Temple's inequality for the transverse-field Ising model on an open chain of five sites

The bonds ⟨ij⟩ are 1–2, 2–3, 3–4, 4–5. With Pauli matrices, H = Σ J ZᵢZⱼ − Σ h Xᵢ. Enclose the lowest eigenvalue E₀ for
  J = −1; h = 4

Bounds on energies and overlaps are rounded outwards (lower ones down, upper ones up). Percentages come from the rounded numbers as printed.

No off-diagonal element is positive, so by Perron–Frobenius some ground state is nonnegative and has every symmetry. Up to the site permutation (1 5)(2 4), and flipping all spins, the amplitudes (with their weights) are ψ₁ on ↑↑↑↑↑ (2), ψ₂ on ↓↑↑↑↑ (4), ψ₃ on ↑↓↑↑↑ (4), ψ₄ on ↑↑↓↑↑ (2), ψ₅ on ↓↓↑↑↑ (4), ψ₆ on ↓↑↓↑↑ (4), ψ₇ on ↓↑↑↓↑ (4), ψ₈ on ↓↑↑↑↓ (2), ψ₉ on ↑↓↓↑↑ (4), ψ₁₀ on ↑↓↑↓↑ (2). The weight w counts the configurations that share an amplitude. H is symmetric for the squared norm Σ wψ², and ⟨H⟩ = Σ wψ(Hψ)/Σ wψ². On the amplitudes, H acts as
  (Hψ)₁ = −4ψ₁ − 8ψ₂ − 8ψ₃ − 4ψ₄
  (Hψ)₂ = −4ψ₁ − 2ψ₂ − 4ψ₅ − 4ψ₆ − 4ψ₇ − 4ψ₈
  (Hψ)₃ = −4ψ₁ − 4ψ₅ − 4ψ₇ − 4ψ₉ − 4ψ₁₀
  (Hψ)₄ = −4ψ₁ − 8ψ₆ − 8ψ₉
  (Hψ)₅ = −4ψ₂ − 4ψ₃ − 6ψ₅ − 4ψ₆ − 4ψ₉
  (Hψ)₆ = −4ψ₂ − 4ψ₄ − 4ψ₅ + 2ψ₆ − 4ψ₇ − 4ψ₁₀
  (Hψ)₇ = −4ψ₂ − 4ψ₃ − 4ψ₆ − 2ψ₇ − 4ψ₉
  (Hψ)₈ = −8ψ₂ − 8ψ₉ − 4ψ₁₀
  (Hψ)₉ = −4ψ₃ − 4ψ₄ − 4ψ₅ − 4ψ₇ − 4ψ₈
  (Hψ)₁₀ = −8ψ₃ − 8ψ₆ − 4ψ₈ + 4ψ₁₀

Delete row and column 2. What is left maps (5, 5, 5, 5, 4, 4, 4, 5, 4) to (−80, −92, −92, −86, −64, −64, −56, −92, −72), so none of its levels is below the smallest entry-by-entry ratio of the second vector to the first (Barta). By interlacing, the second level of these equations is at least β = −92/5. Then ⟨(H − E₀)(H − β)⟩ ≥ 0 gives E₀ ≥ ⟨H⟩ − σ²/(β − ⟨H⟩), for a state of variance σ² with ⟨H⟩ < β (Temple), while E₀ ≤ ⟨H⟩.

ψ = (4, 4, 3, 3, 3, 3, 3, 3, 3, 2) has Hψ = (−84, −72, −60, −64, −70, −54, −58, −64, −60, −52), and
  ⟨ψ|ψ⟩ = 32 + 64 + 36 + 18 + 36 + 36 + 36 + 18 + 36 + 8 = 320
  ⟨ψ|Hψ⟩ = −672 − 1152 − 720 − 384 − 840 − 648 − 696 − 384 − 720 − 208 = −6424
  ⟨Hψ|Hψ⟩ = 14112 + 20736 + 14400 + 8192 + 19600 + 11664 + 13456 + 8192 + 14400 + 5408 = 130160
So ⟨H⟩ = −6424/320 = −20.075 and σ² = 130160/320 − (6424/320)² ≈ 3.7444. In terms of the three sums, Temple's bound is (β⟨ψ|Hψ⟩ − ⟨Hψ|Hψ⟩)/(β⟨ψ|ψ⟩ − ⟨ψ|Hψ⟩), so E₀ ≥ [−(92/5)·(−6424) − 130160]/[−(92/5)·320 + 6424] = −7474/335 ≥ −22.3105.

ψ = (10, 9, 8, 8, 9, 7, 7, 8, 8, 6) has Hψ = (−208, −182, −160, −160, −182, −142, −142, −160, −160, −128), and
  ⟨ψ|ψ⟩ = 200 + 324 + 256 + 128 + 324 + 196 + 196 + 128 + 256 + 72 = 2080
  ⟨ψ|Hψ⟩ = −4160 − 6552 − 5120 − 2560 − 6552 − 3976 − 3976 − 2560 − 5120 − 1536 = −42112
  ⟨Hψ|Hψ⟩ = 86528 + 132496 + 102400 + 51200 + 132496 + 80656 + 80656 + 51200 + 102400 + 32768 = 852800
So ⟨H⟩ = −42112/2080 = −1316/65 ≤ −20.2461 and σ² = 852800/2080 − (42112/2080)² ≈ 0.0933. Then E₀ ≥ [−(92/5)·(−42112) − 852800]/[−(92/5)·2080 + 42112] = −6089/300 ≥ −20.2967. This state's squared overlap with the ground state is at least (β − ⟨H⟩)/(β − E₀) (Eckart), and so by the lower bound at least 0.973.

Hence −20.2967 ≤ E₀ ≤ −20.2461, a gap of 0.31% of the trial energy's depth below the best unsymmetrized configuration (at −4). Numerically (uncertified) E₀ ≈ −20.2505, so the lower bound has 91% of the slack.